A particle in a wavy disc with the harmonics 1, 4 and 6

A hard wall follows (ρ cos t, ρ sin t), with ρ = 1 + 0.15 cos t − 0.05 cos 4t + 0.02 cos 6t. Bound the lowest eigenvalue λ of the continuum −∇² inside.

Bounds, including those on the sums u and v, are rounded outwards (lower ones down, upper ones up). Percentages come from the printed bounds.

The area is 1.0127π, so Faber–Krahn gives λ ≥ 5.710. In polar coordinates, these two sums solve −∇²ψ = k²ψ exactly, for k = 2.38 and 2.44:

u = J₀(2.38r) + 0.37 J₁(2.38r) cos θ + 0.07 J₃(2.38r) cos 3θ − J₄(2.38r) cos 4θ + 0.32 J₅(2.38r) cos 5θ + 5.3 J₆(2.38r) cos 6θ
v = J₀(2.44r) + 0.37 J₁(2.44r) cos θ + 0.04 J₂(2.44r) cos 2θ + 0.12 J₃(2.44r) cos 3θ − J₄(2.44r) cos 4θ + 0.51 J₅(2.44r) cos 5θ + 3.5 J₆(2.44r) cos 6θ

Along the part of the wall that symmetry doesn't repeat, with each term rounded to three decimals and left out if that gives zero:

t | r | u on the wall | v on the wall
0° | 1.120 | −0.127 + 0.167 + 0.017 − 0.091 + 0.008 + 0.032 = 0.006 | −0.157 + 0.160 + 0.019 + 0.031 − 0.099 + 0.015 + 0.024 = −0.007
15° | 1.120 | −0.127 + 0.162 + 0.012 − 0.046 + 0.002 = 0.003 | −0.157 + 0.154 + 0.016 + 0.022 − 0.049 + 0.004 = −0.010
30° | 1.135 | −0.143 + 0.141 + 0.048 − 0.008 − 0.034 = 0.004 | −0.172 + 0.135 + 0.010 + 0.051 − 0.014 − 0.026 = −0.016
45° | 1.156 | −0.165 + 0.111 − 0.013 + 0.101 − 0.007 = 0.027 | −0.193 + 0.105 − 0.023 + 0.109 − 0.012 = −0.014
60° | 1.120 | −0.127 + 0.084 − 0.017 + 0.046 + 0.004 + 0.032 = 0.022 | −0.157 + 0.080 − 0.009 − 0.031 + 0.049 + 0.007 + 0.024 = −0.037
75° | 1.014 | −0.004 + 0.050 − 0.010 − 0.033 + 0.005 = 0.008 | −0.035 + 0.048 − 0.015 − 0.018 − 0.036 + 0.009 = −0.047
90° | 0.930 | 0.103 − 0.049 − 0.011 = 0.043 | 0.072 − 0.016 − 0.053 − 0.009 = −0.006
105° | 0.936 | 0.095 − 0.053 + 0.008 − 0.025 − 0.004 = 0.021 | 0.064 − 0.052 − 0.014 + 0.015 − 0.027 − 0.006 = −0.020
120° | 0.970 | 0.051 − 0.100 + 0.013 + 0.028 − 0.002 + 0.014 = 0.004 | 0.020 − 0.098 − 0.009 + 0.023 + 0.031 − 0.004 + 0.011 = −0.026
135° | 0.944 | 0.085 − 0.144 + 0.008 + 0.051 + 0.003 = 0.003 | 0.054 − 0.141 + 0.015 + 0.056 + 0.005 = −0.011
150° | 0.875 | 0.176 − 0.183 + 0.020 + 0.002 − 0.008 = 0.007 | 0.147 − 0.181 + 0.008 + 0.021 + 0.004 − 0.006 = −0.007
165° | 0.830 | 0.238 − 0.207 − 0.006 − 0.016 − 0.001 = 0.008 | 0.209 − 0.205 + 0.012 − 0.011 − 0.018 − 0.001 = −0.014
180° | 0.820 | 0.252 − 0.214 − 0.008 − 0.031 − 0.002 + 0.006 = 0.003 | 0.223 − 0.213 + 0.014 − 0.015 − 0.034 − 0.004 + 0.004 = −0.025

A fine grid with a bound on the second derivative proves u ≥ 0.0013 and v ≤ −0.0038 on the whole wall. As v(0) = 1, a nodal domain of v lies inside, so λ ≤ 2.44² = 5.9536. If u were negative somewhere inside, that nodal domain would have the level 2.38², and so by Faber–Krahn an area of at least 1.020π. The area 1.0127π is too small. So u is positive, and by Barta λ ≥ 2.38² = 5.6644, which falls short of the first bound. Linear programs for the coefficients, which must leave a margin for the gaps in the grid, give:

highest order | lower | upper | gap/upper | time
0 | 4.32 | 8.61 | 50% | 0.2 s
1 | 5.13 | 6.69 | 23% | 0.4 s
2 | 5.19 | 6.34 | 18% | 0.3 s
4 | 5.51 | 6.05 | 8.9% | 0.5 s
7 | 5.72 | 5.85 | 2.2% | 0.8 s
11 | 5.767 | 5.806 | 0.67% | 1.1 s
17 | 5.780 | 5.792 | 0.21% | 1.6 s

The best lower bound, 5.780, beats Faber–Krahn by 1.2%.